Raising a lower bound a few Pauli strings at a time: one Be–H σ bond and one unpaired electron of H₂N···H···BeH with H1 2.30 Å from N and 1.29 Å from Be

The reacting complex H₂N···H···BeH, with H1 2.30 Å from N and 1.29 Å from Be, in a straight line. We keep 3 electrons in 3 atom-centred combinations of ROHF/6-31G orbitals of the doublet, and freeze the other 12. They are 1 = s(H1), 2 = sp(Be→H1), 3 = p(N).

Let a_p and b_p remove an up and a down electron from orbital p, and E_pq = a_p†a_q + b_p†b_q. Then H = Σ h_pq E_pq + ½ Σ (pq|rs) (E_pq E_rs − δ_qr E_ps) is defined by these rounded integrals, with h_pq = h_qp and (pq|rs) = (qp|rs) = (rs|pq). Any others are set to zero. That can drop small repulsion integrals, apart from their mean field, which we add to h. With that and the rounding, this H is only a model of the active space. Energies are in millihartree.
h11 = −1023, h22 = −690, h33 = −918, h12 = −370, h13 = −37, h23 = 3
(11|11) = 907, (11|22) = 418, (11|33) = 247, (22|22) = 445, (22|33) = 171, (33|33) = 680
(12|12) = 12
(11|12) = −19, (11|13) = −7, (11|23) = −2, (22|12) = 15, (22|13) = −4, (22|23) = −6, (33|13) = −4, (33|23) = 5

Number the spin orbitals so that c_p = a_p and c_(p+3) = b_p. The Jordan–Wigner transformation gives each a qubit, with c_j = Z_1⋯Z_(j−1)(X_j + iY_j)/2, so that its occupation is (1 − Z_j)/2. Then H is this sum:
−1293 − 44.75 Z1 − 57.75 Z2 + 80 Z3 − 44.75 Z4 − 57.75 Z5 + 80 Z6 − 186 Y1Y2 − 186 X1X2 + 0.25 Y2Y3 + 0.25 X2X3 − 186 Y4Y5 − 186 X4X5 + 0.25 Y5Y6 + 0.25 X5X6 + 101.5 Z1Z2 + 61.75 Z1Z3 + 226.75 Z1Z4 + 104.5 Z1Z5 + 61.75 Z1Z6 + Y1Y3 + X1X3 + 42.75 Z2Z3 + 104.5 Z2Z4 + 111.25 Z2Z5 + 42.75 Z2Z6 + 61.75 Z3Z4 + 42.75 Z3Z5 + 170 Z3Z6 + 101.5 Z4Z5 + 61.75 Z4Z6 + Y4Y6 + X4X6 + 42.75 Z5Z6 − 23.25 Y1Z2Y3 − 23.25 X1Z2X3 − 23.25 Y4Z5Y6 − 23.25 X4Z5X6 + 0.5 Z1Y2Y3 + 0.5 Z1X2X3 + 4.75 Z1Y4Y5 + 4.75 Z1X4X5 + 0.5 Z1Y5Y6 + 0.5 Z1X5X6 + 4.75 Y1Y2Z4 − 3.75 Y1Y2Z5 + 4.75 X1X2Z4 − 3.75 X1X2Z5 − 3.75 Z2Y4Y5 − 3.75 Z2X4X5 + 1.5 Z2Y5Y6 + 1.5 Z2X5X6 + 0.5 Y2Y3Z4 + 1.5 Y2Y3Z5 − 1.25 Y2Y3Z6 + 0.5 X2X3Z4 + 1.5 X2X3Z5 − 1.25 X2X3Z6 − 1.25 Z3Y5Y6 − 1.25 Z3X5X6 + 0.5 Z4Y5Y6 + 0.5 Z4X5X6 + 1.75 Z1Y4Z5Y6 + 1.75 Z1X4Z5X6 + 3 Y1Y2Y4Y5 + 3 Y1Y2X4X5 + 1.75 Y1Z2Y3Z4 + Y1Z2Y3Z5 + Y1Z2Y3Z6 + 3 X1X2Y4Y5 + 3 X1X2X4X5 + 1.75 X1Z2X3Z4 + X1Z2X3Z5 + X1Z2X3Z6 + Z2Y4Z5Y6 + Z2X4Z5X6 + Z3Y4Z5Y6 + Z3X4Z5X6

E₀ is the lowest energy of this finite-basis H for N↑ = 2 up and N↓ = 1 down electrons. ⟨H⟩ is linear in the moments, the expectation values of Pauli strings. As H is real, we can take the state to be real. Then strings with an odd number of Y's have moment zero, and so do those that change N↑ by an odd number. Minimizing ⟨H⟩ over all values of the moments that meet a chosen set of necessary conditions is a semidefinite program, and gives a lower bound (the moment or sum-of-squares hierarchy, or bootstrap).

The conditions that we impose are:
- Box bounds: every moment is within ±1.
- The square O†O has ⟨O†O⟩ ≥ 0 for every real combination O of the operators in a chosen basis, so that their moment matrix ⟨A†B⟩ is positive semidefinite. The basis can hold 1 and any string that is quadratic in the fermions: a single Z, or X or Y on each of two qubits with Z's between them, times i if it has one Y. The matrix has two blocks: mixed, for those that change N↑ by one, and same-spin, for the others. A moment enters the program when it first appears in H or in a condition, so a larger basis can bring new unknowns. So we test a candidate on the known part of its matrix, leaving out the operators whose products with it are new moments.
- Sum rules: ⟨(2N↑ − 4)P⟩ = ⟨(2N↓ − 2)P⟩ = 0 for every operator P that the basis can hold, where 2N↑ = 3 − Z1 − Z2 − Z3 and 2N↓ = 3 − Z4 − Z5 − Z6.

This H is small enough to diagonalize, so we do that first. To make a trial state, we take the main kets of the exact lowest state, and optimize and round their amplitudes. This trial state, which we don't normalize, gives an upper bound. Its kets give the qubits in order, with Z = 1 on 0 and Z = −1 on 1.
ψ = 10|011100⟩ + 10|101010⟩ + 9|101100⟩ + 8|011010⟩ + |101001⟩ + |011001⟩
Its energy is U ≈ −2413.141. By the gap we mean U minus the lower bound, and by a gain or loss a rise or fall of the lower bound. We also use E₀ to judge our progress and decide when to stop.

We start with these operators in the basis:
Block same-spin: 1, Z1, iY1X2, Y1Y2, iY1Z2X3, Y1Z2Y3, X1X2, iX1Y2, X1Z2X3, iX1Z2Y3, Z2, iY2X3, Y2Y3, X2X3, iX2Y3, Z3
The bound is then −2916.

At each step we look for single operators or small groups that would rule out the current minimizer, and shortlist them, mainly by cheap estimates that use ψ. We try each candidate by solving again, and keep the one that raises the bound most per operator. Those that we show or work through are picked afterwards: the winner, and a sample that favours large gains and violations. Choices are made before rounding, and ties or very near ties are broken arbitrarily. Gains, losses and computed bounds follow from the rounded gaps, so a very small gain or loss shows as zero. Moments, matrix entries, weights and other diagnostics are each rounded from unrounded values, so they can disagree in the last digits, or show as zero when small. Numbers are computed in floating point unless they are called proved. Proved bounds are rounded outwards, and the windows between them come from the printed numbers. By the minimizer we mean the optimal moments, taken near their analytic centre if they aren't unique.

The dual solution is a certificate: it writes ⟨H⟩ as the bound plus nonnegative terms, such as weighted squares. A term's slack is its value in ψ, so the slacks add up to the gap and show where the bound, or ψ, falls short. In a tight certificate, an operator's square can therefore have a large weight only if the operator nearly annihilates ψ. A certificate's split into squares isn't unique, so squares that we quote in different places can come from different splits.

Step 1. The gap is 503. We try 22 candidates, and show 10.
(a) The minimizer has ⟨Z6⟩ = −1 (0.99 in ψ), ⟨Z4Z5⟩ = 1 (−0.99 in ψ), ⟨Y4Y5⟩ = 1, ⟨X4X5⟩ = 1, ⟨Y4Y5Z6⟩ = 1 and ⟨X4X5Z6⟩ = 1. For O = Y4Y5 + X4X5 − Z6 − 1,
⟨O†O⟩ = 4 − 2⟨Z4Z5⟩ − 2⟨Y4Y5Z6⟩ − 2⟨Y4Y5⟩ − 2⟨X4X5Z6⟩ − 2⟨X4X5⟩ + 2⟨Z6⟩ = 4.00 (diagonal) − 12.00 (cross terms) = −8.00, against 0.12 in ψ.
Adding Y4Y5, X4X5 and Z6 would bring in 8 new moments, and constrain ⟨Z6⟩, ⟨Z4Z5⟩, ⟨Z1Z6⟩, ⟨Z2Z6⟩ and 15 more, whose box-bound terms have slack 34 + 34 + 32 + 29 + 52 = 181. They gain 299, and separately they gain 20, 20 and 257.
(b) The minimizer has ⟨Z3⟩ = −0.99 and ⟨Z3Z6⟩ = −1. For O = Z3 + Z6 + 1,
⟨O†O⟩ = 3 + 2⟨Z3Z6⟩ + 2⟨Z3⟩ + 2⟨Z6⟩ = 3.00 − 2.00 − 1.98 − 2.00 = −2.98, against 1.0 in ψ.
Adding Z6 would constrain ⟨Z6⟩, ⟨Z1Z6⟩, ⟨Z2Z6⟩, ⟨Y2Y3Z6⟩ and 2 more, whose box-bound terms have slack 34 + 32 + 29 + 2 + 3 = 100. It gains 257.
Gains from other candidates: Z4 → 106; Z4, Y4Y5 and X4X5 → 373; Y4Y5 and X4X5 → 273; Y4Y5, X4X5 and X5X6 → 278; Z5 → 27; Y5Y6 → 1; iY1Z2Z3Z4Z5X6, Y1Z2Z3Z4Z5Y6 and X2Z3Z4Z5X6 → 9; Y1Z2Z3Z4Z5Y6, X2Z3Z4Z5X6 and iX2Z3Z4Z5Y6 → 9.
We keep Z6. To see why Z6 and the constant go together, note that Z6|011100⟩ = |011100⟩. So this ket of ψ is annihilated by Z6 − 1. Its square averages to 0.023 in ψ, against 1.0 for Z6 alone. The new certificate has Z6 in the square of Z1 + Z2 − 0.41 Z6 + 0.25 + …, with weight 208.

Step 2. The gap is 245.9. We try 22 candidates, and show 12.
Terms with most slack, taking at most one from each block: 103(1 + ⟨Z1Z4⟩) has 87; 26(1 + ⟨Z2Z5⟩) has 22.
(a) The minimizer has ⟨X5X6⟩ = −1 (0.10 in ψ; coefficient 0.25 in ⟨H⟩, counting every term with this moment), ⟨Y4Z5Y6⟩ = 1 (0.11 in ψ; coefficient −23.25 in ⟨H⟩) and ⟨Y4Y5Z6⟩ = 1. For O = Y4Z5Y6 − X5X6 − 1,
⟨O†O⟩ = 3 − 2⟨Y4Y5Z6⟩ − 2⟨Y4Z5Y6⟩ + 2⟨X5X6⟩ = 3.00 − 2.00 − 2.00 − 2.00 = −3.00, against 1.0 in ψ.
Adding Y4Z5Y6 and X5X6 would bring in 12 new moments, and constrain ⟨Y4Z5Y6⟩, ⟨Z3X5X6⟩, ⟨Y4Y5Z6⟩, ⟨Z2X5X6⟩ and ⟨Z1Y4Z5Y6⟩, whose box-bound terms have slack 10 + 2 + 2 + 1 + 1 = 16. They gain 9.5, and separately they gain 4.5 and 1.9.
(b) The minimizer has ⟨Y1Y2Y4Y5⟩ = −1 (0.99 in ψ; coefficient 3 in ⟨H⟩), ⟨Y1Y2⟩ = 0.97 and ⟨Y4Y5⟩ = 1. For O = Y1Y2 + Y4Y5 − 1,
⟨O†O⟩ = 3 + 2⟨Y1Y2Y4Y5⟩ − 2⟨Y1Y2⟩ − 2⟨Y4Y5⟩ = 3.00 − 2.00 − 1.94 − 2.00 = −2.94, against 1.1 in ψ.
Adding Y4Y5 would bring in 4 new moments, and constrain ⟨Z1Y4Y5⟩, ⟨Y1Y2Y4Y5⟩, ⟨X1X2Y4Y5⟩, ⟨Y4Y5⟩ and 2 more, whose box-bound terms have slack 6 + 6 + 6 + 2 + 3 = 23. It gains 22.5.
Gains from other candidates: Z4 → 106.7; iY4Z5X6 → 29.5; Y4Z5Y6 → 4.5; X4X5 → 22.5; X4Z5X6 → 4.5; X4Z5X6 and Y5Y6 → 9.5; Z5 → 106.7; iY5X6 → 0.4; Y5Y6 and X5X6 → 4.9; iY1Z2Z3Z4X5, iX2Z3Y4 and X2Z3Z4X5 → 5.9.
We keep Z4.

In tables, O combines the new operators, and perhaps some already in the basis, so that its square has a negative average at the minimizer.

Step 3. The gap is 139.2. We try 23 candidates, and show 10.
The off-diagonal moments that lower the minimizer's energy most, relative to ψ, are ⟨Y4Z5Y6⟩ = 1 (0.11 in ψ; coefficient −23.25 in ⟨H⟩), ⟨X4Z5X6⟩ = 1 (0.11 in ψ; coefficient −23.25 in ⟨H⟩) and ⟨Y1Y2Y4Y5⟩ = −1 (0.99 in ψ; coefficient 3 in ⟨H⟩).
The minimizer has ⟨Z1Y4Z5Y6⟩ = −1 (0.01 in ψ; coefficient 1.75 in ⟨H⟩), ⟨Y4Z5Y6⟩ = 1 (0.11 in ψ; coefficient −23.25 in ⟨H⟩) and ⟨Z1⟩ = 0.09. For O = Y4Z5Y6 + 0.7 Z1 − 0.7,
⟨O†O⟩ = 1.98 + 1.4⟨Z1Y4Z5Y6⟩ − 1.4⟨Y4Z5Y6⟩ − 0.98⟨Z1⟩ = 1.98 − 1.40 − 1.40 − 0.09 = −0.91, against 1.9 in ψ.
Adding Y4Z5Y6 would bring in 6 new moments, and constrain ⟨Y4Z5Y6⟩ and ⟨Z1Y4Z5Y6⟩, whose box-bound terms have slack 10 + 1 = 11. It gains 1.6.
Other candidates:
add | O | ⟨O†O⟩ | in ψ | gain
iY4X5 | Z4 − 0.7 iY4X5 + 0.7 Z6 | −0.82 | 0.53 | 46.1
iY4X5, iX4Y5 | Z4 + 0.6 Z6 − 0.5 iY4X5 + 0.5 iX4Y5 | −1.2 | 0.33 | 46.1
iY4X5, iX5Y6 | Z4 − iY4X5 + iX5Y6 + Z6 | −4.0 | 1.9 | 89.8
Y4Y5 | Y1Y2 + Y4Y5 − 1 | −2.8 | 1.1 | 55.0
Y4Y5, X4Z5X6, Y5Y6 | Y4Y5 + X4Z5X6 − Y5Y6 − 1 | −8.0 | 0.06 | 101.5
X4X5 | Y1Y2 + X4X5 − 1 | −2.8 | 1.1 | 55.0
iX4Y5 | Z4 + 0.7 iX4Y5 + 0.7 Z6 | −0.82 | 0.53 | 46.1
iX4Y5, Z5 | iX4Y5 − 0.9 Z5 − 0.8 Z3 + 0.8 Z4 | −2.1 | 1.0 | 46.1
X1Z2Z3Z4X5, Y2Z3Y4, iY2Z3Z4X5 | X1Z2Z3Z4X5 − Y2Z3Y4 − iY2Z3Z4X5 | −2.8 | 1.1 | 5.7
We keep Y4Y5. Note that Y4Y5|101100⟩ = |101010⟩. These kets have amplitudes 9 and 10 in ψ, so they cancel in Y4Y5 − 0.9. Its square averages to 0.046 in ψ, against 1.0 for Y4Y5 alone. The new certificate has Y4Y5 in the square of Y4Y5 − 0.27 Z6 − 0.06 Z4 − 0.75 + …, with weight 183.

Step 4. The gap is 84.2. We try 22 candidates, and show 11.
(a) The minimizer has ⟨Y1Y2X4X5⟩ = −1 (0.99 in ψ; coefficient 3 in ⟨H⟩), ⟨Y1Y2⟩ = 0.94 and ⟨X4X5⟩ = 1.00. For O = Y1Z2Z3Y4 + iY1Z2Z3Z4X5 + iX2Z3Y4,
⟨O†O⟩ = 3 − 2⟨X4X5⟩ − 2⟨Y1Y2⟩ + 2⟨Y1Y2X4X5⟩ = 3.00 − 2.00 − 1.88 − 2.00 = −2.88, against 1.1 in ψ.
Adding Y1Z2Z3Y4, iY1Z2Z3Z4X5 and iX2Z3Y4 would constrain ⟨Y1Y2X4X5⟩, whose box-bound term has slack 6. They gain 5.7.
(b) For O = Y1Y2 + X4X5 − 1,
⟨O†O⟩ = 3 + 2⟨Y1Y2X4X5⟩ − 2⟨Y1Y2⟩ − 2⟨X4X5⟩ = 3.00 − 2.00 − 1.88 − 2.00 = −2.88, against 1.1 in ψ.
Adding X4X5 would bring in 4 new moments, and constrain ⟨Y1Y2X4X5⟩, ⟨X1X2X4X5⟩, ⟨Z1X4X5⟩ and ⟨Z2X4X5⟩, whose box-bound terms have slack 6 + 6 + 4 + 4 = 20. It gains 19.6.
Gains from other candidates: iY4Z5X6 → 39.4; Y4Z5Y6 → 43.0; X4Z5X6 → 32.6; X4Z5X6 and Y5Y6 → 46.5; iX4Z5Y6 → 43.2; iY5X6 → 0.5; Y5Y6 → 44.8; Y1Z2Z3Y4, iY1Z2Z3Z4X5 and X2Z3Z4X5 → 5.7; iX1Z2Z3Y4, X1Z2Z3Z4X5 and Y2Z3Y4 → 5.7.
We keep Y5Y6. The new certificate has Y5Y6 in the square of Y4Y5 − 0.98 Z6 − 0.2 Y5Y6 − 0.06 Z2 + …, with weight 117.

Step 5. The gap is 39.4. We try 22 candidates, and show 6.
Terms with most slack: the square of Z1 − 0.46 iY1X2 + 0.46 iX1Y2 − 0.4 Y4Y5 + … with weight 159 has 7; 3.0(1 + ⟨Y1Y2X4X5⟩) has 6; 3.0(1 + ⟨X1X2X4X5⟩) has 6.
Off the diagonal, the energy is lowered most by ⟨Y1Y2X4X5⟩ = −1 (0.99 in ψ; coefficient 3 in ⟨H⟩), ⟨X1X2X4X5⟩ = −1 (0.99 in ψ; coefficient 3 in ⟨H⟩) and ⟨Z1X4X5⟩ = −1 (−0.06 in ψ; coefficient 4.75 in ⟨H⟩).
add | O | ⟨O†O⟩ | in ψ | gain
X4X5 | Y1Y2 + X4X5 − 1 | −2.8 | 1.1 | 20.6
X4Z5X6 | Z1 − 0.7 iY1X2 + 0.7 X4Z5X6 | −0.73 | 0.61 | 1.7
X5X6 | Z3 − 0.8 X5X6 + 0.8 | −1.4 | 0.71 | 3.9
iX5Y6 | Z6 + 0.4 Y5Y6 − 0.4 iX5Y6 − 1 | −0.17 | 0.16 | 1.8
iX1Z2Z3Y4, X1Z2Z3Z4X5, iY2Z3Z4X5 | iX1Z2Z3Y4 − X1Z2Z3Z4X5 + iY2Z3Z4X5 | −2.8 | 1.1 | 5.5
iX1Z2Z3Y4, Y2Z3Y4, iY2Z3Z4X5 | iX1Z2Z3Y4 + Y2Z3Y4 + iY2Z3Z4X5 | −2.8 | 1.1 | 5.5
We keep X4X5. Note that X4X5|101100⟩ = |101010⟩. These kets have amplitudes 9 and 10 in ψ, so they cancel in X4X5 − 0.9. Its square averages to 0.046 in ψ, against 1.0 for X4X5 alone. The new certificate has X4X5 in the square of X4X5 + 0.46 Y4Y5 − 0.34 Z6 − 1.36 + …, with weight 11, and its cross terms with X4X5 supply −30 of the coefficient −186 of ⟨X4X5⟩ in ⟨H⟩.

Step 6. The gap is 18.81. We try 23 candidates, and show 6.
Terms with most slack: the square of Z1 − 0.49 iY1X2 + 0.49 iX1Y2 + 0.38 Z4 + … with weight 154 has 7.1; 1.7(1 − ⟨Z3X5X6⟩) has 1.9.
Off the diagonal, the energy is lowered most by ⟨Z1Y4Z5Y6⟩ = −1 (0.01 in ψ; coefficient 1.75 in ⟨H⟩), ⟨Z1X4Z5X6⟩ = −1 (0.01 in ψ; coefficient 1.75 in ⟨H⟩), ⟨Z2X5X6⟩ = −1 (0.01 in ψ; coefficient 1.5 in ⟨H⟩) and ⟨Z3X5X6⟩ = 1 (−0.10 in ψ; coefficient −1.25 in ⟨H⟩).
add | O | ⟨O†O⟩ | in ψ | gain
iY4X5 | Z4 − 0.9 iY4X5 + 0.3 Z1 | −0.072 | 0.041 | 10.90
iX4Y5 | Z4 + 0.9 iX4Y5 + 0.3 Z1 | −0.072 | 0.041 | 10.90
X4Z5X6 | Z1 + X4Z5X6 + 0.6 iX1Y2 − 0.6 Y5Y6 | −1.5 | 0.39 | 0.79
X5X6 | Z3 − 0.8 X5X6 + 0.7 X4X5 | −1.0 | 0.80 | 2.93
Y1Z2Z3Y4, iY1Z2Z3Z4X5, X1Z2Z3Z4Z5X6 | Y1Z2Z3Y4 + 0.7 iY1Z2Z3Z4X5 + 0.7 X1Z2Z3Z4Z5X6 | −0.80 | 0.62 | 0.62
Y3Z4Y5, iX3Z4Y5, X3Z4Z5X6 | Y3Z4Y5 + 0.7 iX3Z4Y5 − 0.7 X3Z4Z5X6 | −1.0 | 0.62 | 1.79
We keep iY4X5. Note that iY4X5|101100⟩ = Z4|101010⟩. These kets have amplitudes 9 and 10 in ψ, so they cancel in iY4X5 − 0.9 Z4. Its square averages to 0.046 in ψ, against 1.0 for iY4X5 alone. The new certificate has iY4X5 in the square of Z4 − iY4X5 + 0.85 Z6 − 0.9 + …, with weight 175.

Step 7. The gap is 7.91. We try 22 candidates, and show 9.
(a) The minimizer has ⟨Z3X5X6⟩ = 1 (−0.10 in ψ; coefficient −1.25 in ⟨H⟩), ⟨Z3⟩ = −0.99 and ⟨X5X6⟩ = 0.16. For O = Z3 − 0.8 X5X6 + 0.7,
⟨O†O⟩ = 2.13 − 1.6⟨Z3X5X6⟩ + 1.4⟨Z3⟩ − 1.12⟨X5X6⟩ = 2.13 − 1.60 − 1.39 − 0.18 = −1.04, against 0.78 in ψ.
Adding X5X6 would bring in 6 new moments, and constrain ⟨Z3X5X6⟩ and ⟨Z2X5X6⟩, whose box-bound terms have slack 1.9 + 1.0 = 2.9. It gains 2.90.
(b) The minimizer has ⟨Z1X4Z5X6⟩ = −1 (0.01 in ψ; coefficient 1.75 in ⟨H⟩), ⟨X1X2⟩ = 0.98, ⟨Z1Y5Y6⟩ = −0.04 and ⟨X4X5Z6⟩ = 0.97. For O = Z1 + X4Z5X6 − 0.6 iY1X2 − 0.6 Y5Y6,
⟨O†O⟩ = 2.72 + 2⟨Z1X4Z5X6⟩ − 1.2⟨X1X2⟩ − 1.2⟨Z1Y5Y6⟩ − 1.2⟨X4X5Z6⟩ = 2.72 − 2.00 − 1.18 + 0.05 − 1.16 = −1.57, against 0.39 in ψ.
Adding X4Z5X6 would bring in 6 new moments, and constrain ⟨Z1X4Z5X6⟩, whose box-bound term has slack 0.8. It gains 0.74.
Gains from other candidates: iX4Z5Y6 → 1.03; iY5X6 → 0.98; Y3Z4Y5, iY3Z4Z5X6 and iX3Z4Y5 → 1.82; iY3Z4Z5X6, Y3Z4Z5Y6 and iX3Z4Y5 → 1.32; iY3Z4Z5X6, X3X4 and iX3Z4Y5 → 1.29; iY3Z4Z5X6, iX3Z4Y5 and X3Z4Z5X6 → 1.82; iY3Z4Z5X6, iX3Z4Y5 and iX3Z4Z5Y6 → 1.48.
We keep X5X6. The new certificate has X5X6 in the square of iY4X5 − 0.97 Y4Y5 − 0.96 Z4 − 0.15 X5X6 + …, with weight 72.

Step 8. The gap is 5.01. We try 22 candidates, and show 9.
Terms with most slack: the square of Z1 + 0.83 Z2 + 0.29 Z4 − 0.27 iY4X5 + … with weight 272 has 2.3; 0.75(1 + ⟨Z1Y4Z5Y6⟩) has 0.8.
(a) The minimizer has ⟨Y4Z5Y6⟩ = 0.171 (0.11 in ψ; coefficient −23.25 in ⟨H⟩), ⟨Y4Y5⟩ = 0.97, ⟨Z3Z6⟩ = −0.989 and ⟨Z3X5X6⟩ = −0.08. For O = Z6 + 0.9 Z3 + 0.8 iY4Z5X6 − 0.7 X5X6,
⟨O†O⟩ = 2.94 + 1.8⟨Z3Z6⟩ − 1.6⟨Y4Z5Y6⟩ − 1.26⟨Z3X5X6⟩ − 1.12⟨Y4Y5⟩ = 2.940 − 1.780 − 0.274 + 0.101 − 1.086 = −0.099, against 0.019 in ψ.
Adding iY4Z5X6 would bring in 6 new moments. It gains 1.20.
(b) The minimizer has ⟨Z1X4Z5X6⟩ = −1 (0.01 in ψ; coefficient 1.75 in ⟨H⟩) and ⟨X1X2⟩ = 0.98. For O = Z1 − 0.7 iY1X2 + 0.7 X4Z5X6,
⟨O†O⟩ = 1.98 − 1.4⟨X1X2⟩ + 1.4⟨Z1X4Z5X6⟩ = 1.98 − 1.37 − 1.40 = −0.79, against 0.61 in ψ.
Adding X4Z5X6 would bring in 6 new moments. It gains 0.74.
Gains from other candidates: Y4Z5Y6 → 0.72; iY5X6 → 0.92; iX5Y6 → 1.14; iY1Z2Z3X4, iX1Z2Z3Z4Z5Y6 and X2Z3X4 → 0.59; Y1Z2Z3Y4, X1Z2Z3Z4Z5X6 and iY2Z3Z4Z5X6 → 0.59; iY1Z2Z3Z4Z5X6, iX1Z2Z3Y4 and X1Z2Z3Z4X5 → 0.56; iY1Z2Z3Z4Z5X6, iX1Z2Z3Y4 and X2Z3Z4Z5X6 → 0.59.
We keep iY4Z5X6. The new certificate has iY4Z5X6 in the square of Z1 + 0.87 Z2 + 0.72 Z4 − 0.1 iY4Z5X6 + …, with weight 153, and its cross terms with iY4Z5X6 supply −22 of the coefficient −23.25 of ⟨X4Z5X6⟩ in ⟨H⟩.

Step 9. The gap is 3.81. We try 22 candidates, and show 9.
Off the diagonal, the energy is lowered most by ⟨Z1Y4Z5Y6⟩ = −1 (0.01 in ψ; coefficient 1.75 in ⟨H⟩), ⟨Z1X4Z5X6⟩ = −1 (0.01 in ψ; coefficient 1.75 in ⟨H⟩) and ⟨Y1Z2Y3⟩ = 0.04 (0.00 in ψ; coefficient −23.25 in ⟨H⟩).
add | O | ⟨O†O⟩ | in ψ | gain
Y4Z5Y6 | Z1 + Y4Z5Y6 − 0.6 iY1X2 − 0.6 iY4Z5X6 | −1.6 | 0.37 | 0.81
X4Z5X6 | Z1 + X4Z5X6 − 0.6 iY1X2 − 0.6 Y5Y6 | −1.6 | 0.39 | 0.73
iX4Z5Y6 | Z3 − 0.7 iX4Z5Y6 − 0.7 Y5Y6 + 0.6 Y1Y2 + 0.5 X4X5 | −0.053 | 0.048 | 0.48
iY1Z2Z3X4, Y1Z2Z3Z4Y5, iX1Z2Z3Z4Z5Y6 | iY1Z2Z3X4 + 0.7 Y1Z2Z3Z4Y5 − 0.7 iX1Z2Z3Z4Z5Y6 | −0.78 | 0.62 | 0.58
Y1Z2Z3Y4, X1Z2Z3Z4Z5X6, iX2Z3Y4 | Y1Z2Z3Y4 + 0.7 X1Z2Z3Z4Z5X6 + 0.7 iX2Z3Y4 | −0.79 | 0.61 | 0.60
iY1Z2Z3Z4Z5X6, Y1Z2Z3Z4Z5Y6, X1Z2Z3X4 | Y1Z2Z3Z4Z5Y6 − 0.7 iY1Z2Z3Z4Z5X6 + 0.7 X1Z2Z3X4 | −0.80 | 0.60 | 0.62
iY1Z2Z3Z4Z5X6, iX1Z2Z3Y4, Y2Z3Y4 | iX1Z2Z3Y4 − 0.7 iY1Z2Z3Z4Z5X6 + 0.7 Y2Z3Y4 | −0.79 | 0.61 | 0.60
Y1Z2Z3Z4Z5Y6, X1Z2Z3X4, iX1Z2Z3Z4Y5 | X1Z2Z3X4 + 0.7 Y1Z2Z3Z4Z5Y6 − 0.7 iX1Z2Z3Z4Y5 | −0.78 | 0.62 | 0.58
Y1Z2Z3Z4Z5Y6, X1Z2Z3X4, iY2Z3X4 | X1Z2Z3X4 + 0.7 Y1Z2Z3Z4Z5Y6 − 0.7 iY2Z3X4 | −0.79 | 0.61 | 0.60
We keep Y4Z5Y6. Note that Y4Z5Y6|011100⟩ = iY4Z5X6|011100⟩. So this ket of ψ is annihilated by Y4Z5Y6 − iY4Z5X6. Its square averages to 0.023 in ψ, against 1.0 for Y4Z5Y6 alone. The new certificate has Y4Z5Y6 in the square of iY4Z5X6 − 0.99 Y4Z5Y6 + 0.12 Y4Y5 − 0.11 iY4X5 + …, with weight 42.

Step 10. The gap is 3.00. We try 22 candidates, and show 10.
Terms with most slack: the square of Z2 + 0.88 Z1 − 0.31 Z6 + 0.36 + … with weight 278 has 1.4; 0.75(1 + ⟨Z1X4Z5X6⟩) has 0.8.
add | O | ⟨O†O⟩ | in ψ | gain
X4Z5X6 | Z1 + X4Z5X6 + 0.6 iX1Y2 − 0.6 Y5Y6 | −1.6 | 0.39 | 0.73
iX4Z5Y6 | Z3 − 0.7 iX4Z5Y6 + 0.6 Y1Y2 − 0.6 Y5Y6 + 0.5 X4X5 | −0.042 | 0.046 | 0.42
iY1Z2Z3X4, iY1Z2Z3Z4Z5X6, iX1Z2Z3Y4 | iY1Z2Z3Z4Z5X6 − iX1Z2Z3Y4 − 0.2 iY1Z2Z3X4 | −0.031 | 2.0 | 0.01
Y1Z2Z3Y4, iY1Z2Z3Z4X5, X1Z2Z3Z4Z5X6 | Y1Z2Z3Y4 + 0.7 iY1Z2Z3Z4X5 + 0.7 X1Z2Z3Z4Z5X6 | −0.78 | 0.62 | 0.57
Y1Z2Z3Y4, X1Z2Z3X4, X1Z2Z3Z4Z5X6 | Y1Z2Z3Y4 + X1Z2Z3Z4Z5X6 − 0.2 X1Z2Z3X4 | −0.031 | 2.0 | 0.01
Y1Z2Z3Y4, X1Z2Z3Z4Z5X6, iY2Z3Z4Z5X6 | X1Z2Z3Z4Z5X6 + 0.7 Y1Z2Z3Y4 − 0.7 iY2Z3Z4Z5X6 | −0.79 | 0.61 | 0.60
iY1Z2Z3Z4Z5X6, Y1Z2Z3Z4Z5Y6, iX1Z2Z3Y4 | iY1Z2Z3Z4Z5X6 − 0.7 Y1Z2Z3Z4Z5Y6 − 0.7 iX1Z2Z3Y4 | −0.80 | 0.60 | 0.62
iY1Z2Z3Z4Z5X6, iX1Z2Z3Y4, X1Z2Z3Z4X5 | iX1Z2Z3Y4 − 0.7 iY1Z2Z3Z4Z5X6 − 0.7 X1Z2Z3Z4X5 | −0.78 | 0.62 | 0.57
Y3Y4, iY3Z4Z5X6, iX3Y4 | iX3Y4 + 0.9 Y3Y4 + 0.5 iY3Z4Z5X6 | −0.28 | 0.27 | 0.00
Y3Y4, iX3Y4, X3Z4Z5X6 | Y3Y4 + 0.9 iX3Y4 − 0.5 X3Z4Z5X6 | −0.28 | 0.27 | 0.00
We keep X4Z5X6.

Step 11, showing only what we keep:
step | gap | add | O | ⟨O†O⟩ | in ψ | gain
11 | 2.268 | iY5X6 | Z3 + 0.8 iY5X6 − 0.8 Y5Y6 + 0.6 Y1Y2 + 0.5 X4X5 | −0.077 | 0.036 | 0.453

Step 12. The gap is 1.815. We try 3 candidates, and show 2.
Terms with most slack: the square of Z1 + 0.66 Z2 + 0.43 Z4 − 0.38 iY4X5 + … with weight 168 has 0.78.
Off the diagonal, the energy is lowered most by ⟨Y1Z2Y3⟩ = 0.04 (0.00 in ψ; coefficient −23.25 in ⟨H⟩), ⟨X1Z2X3⟩ = 0.04 (0.00 in ψ; coefficient −23.25 in ⟨H⟩), ⟨Y1Y2Y4Y5⟩ = 0.92 (0.99 in ψ; coefficient 3 in ⟨H⟩) and ⟨Y1Y2X4X5⟩ = 0.92 (0.99 in ψ; coefficient 3 in ⟨H⟩).
Gains from some candidates: iX4Z5Y6 → 0.004; iX5Y6 → 0.008.
A larger group can help where its members can't. So when progress is slow, we may also add many of a block's operators at once, and repeatedly drop those that the certificate needs least. Of the groups along the way that are small enough for one step (never over 14) and keep over 15% of the gain that the pruning starts with, we take the one that gains most per operator. Blocks that lack fewer than four operators are left out. A dash means that the operators added gain too little to be worth pruning, or that pruning left no such group.
block | missing operators | gain from all | group left by pruning | its gain | per operator
same-spin | 4 | 0.016 | – | – | –
mixed | 36 | 0.656 | iY1Z2Z3X4, Y1Z2Z3Z4Y5, X1Z2Z3Z4X5, iX2Z3Z4Y5 | 0.474 | 0.119
We keep iY1Z2Z3X4, Y1Z2Z3Z4Y5, X1Z2Z3Z4X5 and iX2Z3Z4Y5.

With 15 operators added, the bound is −2414.482 and the gap is 1.341. We stop here, because little is left to gain in this way.

Gains from completing one block: same-spin → 0.036; mixed → 0.182.
Putting every allowed operator into the basis would leave a gap of 1.159.

To see which of the first 11 choices still matter, we take each out of the final basis in turn:
operators | gain when added | loss if removed now
Z6 | 257 | 29.5
Z4 | 106.7 | 49.7
Y4Y5 | 55.0 | 14.12
Y5Y6 | 44.8 | 2.95
X4X5 | 20.6 | 19.83
iY4X5 | 10.90 | 5.62
X5X6 | 2.90 | 2.95
iY4Z5X6 | 1.20 | 0.902
Y4Z5Y6 | 0.81 | 0.750
X4Z5X6 | 0.73 | 0.755
iY5X6 | 0.453 | 0.545

The sum-of-squares certificate for the conditions that we chose, rounded to rational numbers and verified in exact arithmetic, proves E₀ ≥ −2414.482. These are some of its main squares:
weight | operator | slack
223 | Z1 + 0.52 Z2 + 0.45 iX1Y2 − 0.4 Z6 + … | 0.61
173 | Z4 − 0.98 iY4X5 + 0.56 Z6 − 0.58 + … | 0.15
123 | iX1Y2 − 0.98 Z2 + 0.53 Y1Y2 − 0.47 X1X2 + … | 0.16
86 | iY2X3 + Y2Y3 + 0.79 iX2Y3 − 0.79 X2X3 + … | 0.03
83 | Y1Z2Y3 + iY1Z2X3 + 0.78 iX1Z2Y3 − 0.78 X1Z2X3 + … | 0.03
23 | Y1Z2Z3Z4Y5 + 0.59 iX2Z3Z4Y5 + 0.4 iY1Z2Z3X4 + 0.17 X1Z2Z3Z4X5 | 0.09

With the trial state, we have proved −2414.482 ≤ E₀ ≤ −2413.141, a window of 1.341. Our earlier diagonalization gave E₀ ≈ −2414.300, so the lower bound is off by 0.182 and the upper by 1.159.